Lattice gas on the body-centred tetragonal lattice, with a hard core, V₅, V₆ and V₆′

The infinite body-centred tetragonal lattice consists of the integer points (x, y, z) with all three coordinates even or all odd, with metric R² = x² + y² + 3z². Each site has an occupation n = 0 or 1, and H = Σ V nᵢnⱼ, counting each pair once, with couplings labelled by symmetry class. No two particles may form a pair of class 1, 2, 3 or 4.

class | R² | example | pairs per site
1 | 4 | (0,0,0) to (2,0,0) | 2
2 | 5 | (0,0,0) to (1,1,1) | 4
3 | 8 | (0,0,0) to (2,2,0) | 2
4 | 12 | (0,0,0) to (0,0,2) | 1
5 | 13 | (0,0,0) to (3,1,1) | 8
6 | 16 | (0,0,0) to (2,0,2), Δz = ±2 | 4
6′ | 16 | (0,0,0) to (4,0,0), Δz = 0 | 2

Bound the least energy per site E₀ at each density θ from 0 to close packing, for (V₅, V₆, V₆′) = (3, −3, −2), (3, 3, −2), (3, −1, 1), (10, 7, 1), (5, −1, 4) and (12, 10, 7).

With spatial averages θ = ⟨n⟩ and P = ⟨nᵢnⱼ⟩, the energy per site is E = 8V₅P₅ + 4V₆P₆ + 2V₆′P₆′. An inequality that holds in every state of a small cluster can be averaged over all the cluster's symmetry images. That makes it a linear constraint on these moments in any configuration, periodic or not. Below, a, b, c, … are the values on a cluster's sites, in order, and brackets give the classes of their pairs. Coexisting domains of two structures attain the chord between their points (θ, E). Kanamori's method proves a chord to be E₀ by writing E minus the chord as a sum of nonnegative terms.

For (3, −3, −2), E = 24P₅ − 12P₆ − 4P₆′. A search of periodic cells suggests these structures, with moments (θ, P₅, P₆, P₆′):
I: the empty lattice; (0, 0, 0, 0); E = 0
II: particles only at (0,0,0), with periods (4,0,0), (2,0,2), (0,4,0) (8-site cell, space group Cmmm); (1/8, 0, 1/16, 1/8); E = −5/4
III: particles only where 3x + 2y + 3z ≡ 0 mod 12 (6-site cell, space group C2/m); (1/6, 1/24, 1/12, 1/12); E = −1/3

On the triangle a (2,0,0), b (0,2,0), c (0,0,2) [ab excluded; ac, bc in class 6], the integer N = a+b−c has ⟨N⟩ = θ and ⟨N²⟩ = 3θ − 4P₆, so N(N−1) ≥ 0 gives L₁ = θ − 2P₆ ≥ 0.
On the tetrahedron a (0,0,0), b (4,0,0), c (1,−1,1), d (1,1,1) [ac, ad, cd excluded; bc, bd in 5; ab in 6′], N = a−b+c+d has ⟨N⟩ = 2θ and ⟨N²⟩ = 4θ − 4P₅ − 2P₆′, so N(N−1) ≥ 0 gives L₂ = θ − 2P₅ − P₆′ ≥ 0.
Chord I–II is exact, as E + 10θ = 6L₁ + 4L₂ + 32P₅ ≥ 0.
On a (0,0,0), b (2,0,0), c (0,2,0), d (2,2,0), e (−1,−1,1), f (1,−1,1), g (−1,1,1), k (1,1,1), l (0,0,2), m (2,0,2), o (0,2,2), add these lines, whose means follow the arrows:
  −(a + b + c + e + f + g + k + l) → −8θ
  be + bg + ce + cf + em + eo + fo + gm → 8P₅
  bl + cl − (dm + do) → 0, in class 6
Over 38 allowed states the least sum is −1, so L₃ = 1 − 8θ + 8P₅ ≥ 0.
Chord II–III is exact, as E − (22θ − 4) = 6L₁ + 4L₂ + 4L₃ ≥ 0.
On the octahedron a (1,1,−1), b (0,0,0), c (2,0,0), d (0,2,0), e (2,2,0), f (1,1,1) [all pairs excluded], only one particle fits, so L₄ = 1 − 6θ ≥ 0.
Also 1/6 − θ = (1/6)L₄, so III is close-packed.

So at chemical potential μ the ground state has θ = 1/8 for −10 < μ < 22. A linear program at fixed θ also bounds E₀, starting from the range that the one-site moment leaves each term alone (Fréchet's inequalities). The table gives its bound at the θ of II and III as larger clusters are admitted, and the worst gap there, relative to |E| = 5/4 of II.

θ | 1/8 | 1/6 | gap
each term alone (Fréchet) | −2 | −8/3 | 187%
plus L on ≤ 3 sites | −5/4 | −5/3 | 107%
plus L on ≤ 4 sites | −5/4 | −5/3 | 107%
plus L on ≤ 6 sites | −5/4 | −5/3 | 107%
plus L on ≤ 11 sites | −5/4 | −1/3 | 0

For (3, 3, −2), E = 24P₅ + 12P₆ − 4P₆′. The candidates are:
I: θ = 0, E = 0
IV: particles only at (0,0,0), with periods (4,0,0), (0,4,0), (2,2,2) (8-site cell, space group I4/mmm); (1/8, 0, 0, 1/8); E = −1/2
III: θ = 1/6, E = 5/3

Chord I–IV is exact, as E + 4θ = 4L₂ + 32P₅ + 12P₆ ≥ 0.
On a (0,0,0), b (2,0,0), c (0,2,0), d (−1,−1,1), e (1,−1,1), f (−1,1,1), g (1,1,1), k (0,0,2) [ab, ac, ad, ae, af, ag, ak, bc, be, bg, cf, cg, de, df, dg, dk, ef, eg, ek, fg, fk, gk excluded; bd, bf, cd, ce in 5; bk, ck in 6], N = a+b+c+d+e+f+g+k has ⟨N⟩ = 8θ and ⟨N²⟩ = 8θ + 8P₅ + 4P₆, so (N−1)(N−2) ≥ 0 gives L₅ = 1 − 8θ + 4P₅ + 2P₆ ≥ 0.
Chord IV–III is exact, as E − (52θ − 7) = 4L₂ + L₃ + 6L₅ ≥ 0.
So θ = 1/8 for −4 < μ < 52. At θ = 1/6 the linear program's bound, with Fréchet's inequalities always kept, drops from 5/3 to 4/3 without L₂ and 2/3 without L₅. No other single L matters there.

For (3, −1, 1), E = 24P₅ − 4P₆ + 2P₆′. The candidates are:
I: θ = 0, E = 0
V: particles only where 2x + y + 2z ≡ 0 mod 8 (8-site cell, space group Fmmm); (1/8, 0, 1/16, 1/16); E = −1/8
III: θ = 1/6, E = 5/6

On a (0,−2,0), b (−2,0,0), c (2,0,0), d (0,2,0), e (0,0,2) [ab, ac, bd, cd excluded; ae, be, ce, de in 6; ad, bc in 6′], N = a+b+c+d−e has ⟨N⟩ = 3θ and ⟨N²⟩ = 5θ − 8P₆ + 4P₆′, so N(N−1) ≥ 0 gives L₆ = θ − 4P₆ + 2P₆′ ≥ 0.
Chord I–V is exact, as E + θ = L₆ + 24P₅ ≥ 0.
Chord V–III is exact, as E − (23θ − 3) = 3L₃ + L₆ ≥ 0.
So θ = 1/8 for −1 < μ < 23. At θ = 1/6 the linear program's bound drops from 5/6 to 2/3 without L₆. No other single L matters there.

For (10, 7, 1), E = 80P₅ + 28P₆ + 2P₆′. The candidates are:
I: θ = 0, E = 0
VI: particles only at (0,0,0), with periods (2,−2,2), (−2,2,2), (3,3,−1) (12-site cell, space group C2/m); (1/12, 0, 0, 0); E = 0
IV: θ = 1/8, E = 1/4
III: θ = 1/6, E = 35/6

Chord I–VI is exact, as E = 80P₅ + 28P₆ + 2P₆′ ≥ 0.
On a (1,1,−1), b (0,0,0), c (2,0,0), d (0,2,0), e (2,2,0), f (−1,−1,1), g (1,−1,1), k (3,−1,1), l (−1,1,1), m (1,1,1), o (3,1,1), p (−1,3,1), r (1,3,1), s (3,3,1), t (0,0,2), u (2,0,2), v (0,2,2), w (2,2,2), add:
  2a − 2(b + c + d + e + g + l + m + o + r + t + u + v + w) → −24θ
  2(bo + br + cl + cr + dg + do + eg + el + gv + gw + lu + lw + ot + ov + rt + ru) + fu + fv + kt + kw + pt + pw + su + sv → 40P₅
  2(bu + bv + ct + cw + dt + dw + eu + ev) + ag + al + ao + ar → 20P₆
  2(gr + lo) + fk + fp + ks + ps → 8P₆′
  2(bw + cv + du + et) − 2(af + ak + ap + as) → 0, in a further class 7′, with R² = 20
Over 269 allowed states the least sum is −2, so L₇ = 1 − 12θ + 20P₅ + 10P₆ + 4P₆′ ≥ 0.
Chord VI–IV is exact, as E − (6θ − 1/2) = (1/2)L₇ + 70P₅ + 23P₆ ≥ 0.
On a (1,−1,−1), b (1,1,−1), c (0,−2,0), d (2,−2,0), e (0,0,0), f (2,0,0), g (0,2,0), k (2,2,0), l (−1,−1,1), m (1,−1,1), o (3,−1,1), p (−1,1,1), r (1,1,1), s (3,1,1), t (0,0,2), u (2,0,2), add:
  −3(a + b + t + u) − 5(c + d + g + k + l + o + p + s) − 12(e + f + m + r) → −100θ
  5(cr + dr + eo + es + fl + fp + gm + km) + 2(co + cp + dl + ds + gl + gs + ko + kp) + ag + ak + bc + bd + lu + ot + pu + st → 64P₅
  3(ar + bm + eu + ft) + al + ao + bp + bs + ct + du + gt + ku → 20P₆
  cg + dk + lo + ps → 4P₆′
Over 179 allowed states the least sum is −12, so L₈ = 3 − 25θ + 16P₅ + 5P₆ + P₆′ ≥ 0.
Chord IV–III is exact, as E − (134θ − 33/2) = 3L₂ + (3/2)L₅ + 5L₈ ≥ 0.
So θ = 1/12 for 0 < μ < 6 and θ = 1/8 for 6 < μ < 134. At θ = 1/6 the linear program's bound drops from 35/6 to 121/21 without L₅. No other single L matters there.

For (5, −1, 4), E = 40P₅ − 4P₆ + 8P₆′. The candidates are:
I: θ = 0, E = 0
VII: particles only where 3x − 4y + 3z ≡ 0 mod 20 (10-site cell, space group P-1); (1/10, 0, 1/40, 0); E = −1/10
V: θ = 1/8, E = 1/4
III: θ = 1/6, E = 2

Chord I–VII is exact, as E + θ = L₆ + 40P₅ + 6P₆′ ≥ 0.
On a (−2,0,0), b (0,0,0), c (2,0,0), d (−2,2,0), e (0,2,0), f (2,2,0), g (−1,−1,1), k (1,−1,1), l (−1,1,1), m (1,1,1), o (3,1,1), p (−1,3,1), r (1,3,1), s (−2,0,2), t (0,0,2), u (2,0,2), v (−2,2,2), w (0,2,2), β (2,2,2), add:
  −(a + b + c + d + e + f + s + t + u + v + w + β) − 2(k + l + m + r) → −20θ
  ak + am + ap + bp + br + cg + cl + cr + dg + dm + dr + eg + ek + fk + fl + fp + gu + gv + gw + ks + kw + kβ + lu + lβ + ms + mv + ps + pt + pβ + rt + ru + rv → 32P₅
  2(gp + kr) + ac + df + su + vβ → 8P₆′
  af + cd + sβ + uv − 2(go + op) → 0, in a further class 7, with R² = 20
  ar + dk + kv + rs − (cp + fg + gβ + pu) → 0, in a further class 8, with R² = 21
Over 302 allowed states the least sum is −2, so L₉ = 1 − 10θ + 16P₅ + 4P₆′ ≥ 0.
Chord VII–V is exact, as E − (14θ − 3/2) = L₆ + (3/2)L₉ + 16P₅ ≥ 0.
On a (0,−2,0), b (−2,0,0), c (0,0,0), d (2,0,0), e (0,2,0), f (−1,−1,1), g (1,−1,1), k (−1,1,1), l (1,1,1) [ab, ac, ad, af, ag, bc, be, bf, bk, cd, ce, cf, cg, ck, cl, de, dg, dl, ek, el, fg, fk, fl, gk, gl, kl excluded; ak, al, bg, bl, df, dk, ef, eg in 5; ae, bd in 6′], N = a+b+c+d+e+f+g+k+l has ⟨N⟩ = 9θ and ⟨N²⟩ = 9θ + 16P₅ + 4P₆′, so (N−1)(N−2) ≥ 0 gives L₁₀ = 1 − 9θ + 8P₅ + 2P₆′ ≥ 0.
Chord V–III is exact, as E − (42θ − 5) = 2L₁ + L₃ + 4L₁₀ ≥ 0.
So θ = 1/10 for −1 < μ < 14 and θ = 1/8 for 14 < μ < 42.

For (12, 10, 7), E = 96P₅ + 40P₆ + 14P₆′. The candidates are:
I: θ = 0, E = 0
VI: θ = 1/12, E = 0
IV: θ = 1/8, E = 7/4
VIII: particles only where x − 4y + z ≡ 0 mod 12 (6-site cell, space group P-1); (1/6, 1/16, 1/24, 0); E = 23/3

Chord I–VI is exact, as E = 96P₅ + 40P₆ + 14P₆′ ≥ 0.
Chord VI–IV is exact, as E − (42θ − 7/2) = (7/2)L₇ + 26P₅ + 5P₆ ≥ 0.
On a (0,−2,0), b (−2,0,0), c (0,0,0), d (2,0,0), e (0,2,0), f (−1,−1,1), g (1,−1,1), k (−1,1,1), l (1,1,1), m (0,0,2) [ab, ac, ad, af, ag, bc, be, bf, bk, cd, ce, cf, cg, ck, cl, cm, de, dg, dl, ek, el, fg, fk, fl, fm, gk, gl, gm, kl, km, lm excluded; ak, al, bg, bl, df, dk, ef, eg in 5; am, bm, dm, em in 6; ae, bd in 6′], N = a+b+c+d+e+f+g+k+l+m has ⟨N⟩ = 10θ and ⟨N²⟩ = 10θ + 16P₅ + 8P₆ + 4P₆′, so (N−1)(N−2) ≥ 0 gives L₁₁ = 1 − 10θ + 8P₅ + 4P₆ + 2P₆′ ≥ 0.
On a (1,−1,−1), b (1,1,−1), c (0,−2,0), d (2,−2,0), e (−2,0,0), f (0,0,0), g (2,0,0), k (4,0,0), l (0,2,0), m (2,2,0), o (1,−3,1), p (−1,−1,1), r (1,−1,1), s (3,−1,1), t (−1,1,1), u (1,1,1), v (3,1,1), w (1,3,1), β (0,0,2), γ (2,0,2), add:
  −3(a + b + β + γ) − 6(c + d + l + m + p + s + t + v) − 13(f + g + r + u) → −112θ
  6(cu + du + fs + fv + gp + gt + lr + mr) + 2(cs + ct + dp + dv + lp + lv + ms + mt) + al + am + bc + bd + er + eu + fo + fw + go + gw + kr + ku + pγ + sβ + tγ + vβ − (ae + ak + be + bk + oβ + oγ + wβ + wγ) → 72P₅
  3(au + br + fγ + gβ) + 2(ao + bw + eβ + kγ) + ap + as + bt + bv + cβ + dγ + lβ + mγ → 28P₆
  2(cl + dm + ps + tv) → 8P₆′
  2(cm + dl + pv + st) − (ck + de + em + kl + ot + ov + pw + sw) → 0, in class 7
  cv + dt + ls + mp − (eo + ew + ko + kw) → 0, in class 8
Over 566 allowed states the least sum is −13, so L₁₂ = 13 − 112θ + 72P₅ + 28P₆ + 8P₆′ ≥ 0.
Chord IV–VIII is exact, as E − (142θ − 16) = 3L₁₁ + L₁₂ ≥ 0.
So θ = 1/12 for 0 < μ < 42 and θ = 1/8 for 42 < μ < 142.

The searches whose results were kept took 3 s.